The order of the low levels of Li₂⁴⁺ at R = 0.8 bohr

Two electrons move in the continuum around fixed nuclei: Li(1) and Li(2) are a distance R apart, where R = 0.8. In atomic units Ĥ = h₁ + h₂ + 1/r₁₂, with h = −∇²/2 − 3/r_Li(1) − 3/r_Li(2). Energies omit the nuclear repulsion, 9/0.8 = 11.25. The point group is D∞h, of whose rotations about the z axis only multiples of 45° are used to sort the states. Levels are numbered 1¹Σg⁺, 2¹Σg⁺, … in each sector. How much of their order can be proved?

Bounds are rounded outwards (lower ones down, upper ones up). Gaps come from the printed numbers.

The states of h below −0.87 are counted by the eigenvalues above 1 of its Birman–Schwinger kernel. Expanding that in 1300 Sturmians, with a bound on the rest, shows that eigenvalue number 31 is at most 0.946, so there are only 30: 6×σg + 4×σu + 4×πu + 2×πg + 2×δg + δu + φu. Gaussian orbitals |i⟩ approximate those, and 2×σg + σu + πg + δg + πu more allow for correlation. Bounds on their residuals prove h ≥ Σ eᵢ|i⟩⟨i| − 0.87(1 − P), where P projects on all 39. These are the main ones used below, with their radius about the centre of charge and their e:

orbital | √⟨r²⟩ | e
1σg | 0.567 | −9.120
1σu | 0.742 | −6.198
1πu | 1.12 | −3.700
2σg | 1.57 | −3.081
2σu | 2.0 | −2.303
3σg | 1.7 | −2.188
1πg | 1.8 | −2.053
1δg | 2.0 | −1.885
2πu | 2.6 | −1.759
4σg | 3.1 | −1.541

Without repulsion a configuration has its bare energy, the sum of its e. A state with an electron outside P is only known to lie above −9.120 − 0.87 = −9.990, a ceiling on every bound from these orbitals. Bazley's projection restores part of the repulsion: by Cauchy–Schwarz, 1/r₁₂ is at least the operator that is (Q r₁₂ Q)⁻¹ on a set Q of configurations and 0 elsewhere, so that replacement lowers every level. Here Q holds all 1521 products, and the true Ĥ in the same space gives upper bounds (18 s). Each gap is relative to the level's distance below the one-electron ion at −9.119.

level | leading configuration (uncertified) | its bare energy | lower | upper | gap
1¹Σg⁺ | (1σg)² 98% | −9.120 − 9.120 = −18.240 | −16.634 | −16.534 | 1.3%
1³Σu⁺ | 1σg 1σu over 99% | −9.120 − 6.198 = −15.318 | −14.251 | −14.229 | 0.43%
1¹Σu⁺ | 1σg 1σu 97% | −9.120 − 6.198 = −15.318 | −13.562 | −13.392 | 4.0%
1³Πu | 1σg 1πu 98% | −9.120 − 3.700 = −12.820 | −11.913 | −11.896 | 0.61%
1¹Πu | 1σg 1πu 96% | −9.120 − 3.700 = −12.820 | −11.779 | −11.735 | 1.7%
1³Σg⁺ | 1σg 2σg 98% | −9.120 − 3.081 = −12.201 | −11.501 | −11.490 | 0.46%
2¹Σg⁺ | 1σg 2σg 95% | −9.120 − 3.081 = −12.201 | −11.418 | −11.383 | 1.5%
3¹Σg⁺ | (1σu)² 84% | −6.198 − 6.198 = −12.396 | −11.090 | −10.986 | 5.6%
2³Σu⁺ | 1σg 2σu 97% | −9.120 − 2.303 = −11.423 | −10.846 | −10.827 | 1.1%
2¹Σu⁺ | 1σg 2σu 92% | −9.120 − 2.303 = −11.423 | −10.799 | −10.753 | 2.8%
2³Σg⁺ | 1σg 3σg 94% | −9.120 − 2.188 = −11.308 | −10.649 | −10.619 | 2.0%
4¹Σg⁺ | 1σg 3σg 78% | −9.120 − 2.188 = −11.308 | −10.606 | −10.540 | 4.6%
1³Πg | 1σg 1πg 94% | −9.120 − 2.053 = −11.173 | −10.571 | −10.547 | 1.7%
1¹Πg | 1σg 1πg 93% | −9.120 − 2.053 = −11.173 | −10.567 | −10.539 | 2.0%
1³Δg | 1σg 1δg 95% | −9.120 − 1.885 = −11.005 | −10.461 | −10.444 | 1.3%
1¹Δg | 1σg 1δg 94% | −9.120 − 1.885 = −11.005 | −10.458 | −10.439 | 1.4%
2³Πu | 1σg 2πu 93% | −9.120 − 1.759 = −10.879 | −10.408 | −10.393 | 1.2%
2¹Πu | 1σg 2πu 88% | −9.120 − 1.759 = −10.879 | −10.377 | −10.350 | 2.2%
3³Σg⁺ | 1σg 4σg 93% | −9.120 − 1.541 = −10.661 | −10.271 | −10.258 | 1.1%
5¹Σg⁺ | 1σg 4σg 88% | −9.120 − 1.541 = −10.661 | −10.247 | −10.222 | 2.3%

The same calculation puts every other level at −10.026 or above, so exactly 7·1 + 4·2 + 5·3 + 4·6 = 54 states lie lower, counting each level's spin and spatial degeneracy. The proved order is 1¹Σg⁺ < 1³Σu⁺ < 1¹Σu⁺ < 1³Πu < 1¹Πu < 1³Σg⁺ < 2¹Σg⁺ < 3¹Σg⁺ < 2³Σu⁺ < 2¹Σu⁺ < 2³Σg⁺ < {4¹Σg⁺, 1³Πg, 1¹Πg} < {1³Δg, 1¹Δg} < 2³Πu < 2¹Πu < 3³Σg⁺ < 5¹Σg⁺, with overlapping enclosures in braces. Repulsion puts 2¹Σg⁺ below 3¹Σg⁺, although 1σg 2σg starts 0.195 above (1σu)².

Separate Temple–Lehmann bounds with correlated Gaussians narrow 1¹Σg⁺ to [−16.54011804, −16.54010983], 1³Σu⁺ to [−14.2311586, −14.2311447], 1¹Σu⁺ to [−13.40812591, −13.40811926], 1³Πu to [−11.8988087, −11.8987794], 2¹Σg⁺ to [−11.38943, −11.38922], 3¹Σg⁺ to [−10.99658, −10.99585], 2³Σu⁺ to [−10.83452, −10.83432], 4¹Σg⁺ to [−10.5609, −10.5584] and 5¹Σg⁺ to [−10.2350, −10.2333].

Where one configuration makes up at least half of both a triplet and a singlet of the same symmetry, the best of these enclosures test Hund's rule. The means are those of the pure configuration in each spin:

configuration | levels | ⟨r₁₂⟩ | ⟨1/r₁₂⟩ | singlet − triplet | lower level
1σg 1σu | 1³Σu⁺, 1¹Σu⁺ | 1.03, 0.664 | 1.11, 2.06 | [0.82301879, 0.82303934] | triplet
1σg 1πu | 1³Πu, 1¹Πu | 1.23, 1.10 | 0.959, 1.18 | [0.1197794, 0.1638087] | triplet
1σg 2σg | 1³Σg⁺, 2¹Σg⁺ | 1.57, 1.54 | 0.738, 0.884 | [0.10057, 0.11178] | triplet
1σg 2σu | 2³Σu⁺, 2¹Σu⁺ | 1.93, 1.92 | 0.621, 0.707 | [0.03532, 0.08152] | triplet
1σg 3σg | 2³Σg⁺, 4¹Σg⁺ | 1.63, 1.62 | 0.740, 0.797 | [0.0581, 0.0906] | triplet
1σg 1πg | 1³Πg, 1¹Πg | 1.78, 1.77 | 0.670, 0.698 | [−0.020, 0.032] | undecided
1σg 1δg | 1³Δg, 1¹Δg | 1.96, 1.95 | 0.597, 0.608 | [−0.014, 0.022] | undecided
1σg 2πu | 2³Πu, 2¹Πu | 2.45, 2.44 | 0.508, 0.561 | [0.016, 0.058] | triplet
1σg 4σg | 3³Σg⁺, 5¹Σg⁺ | 2.98, 2.97 | 0.418, 0.460 | [0.0230, 0.0377] | triplet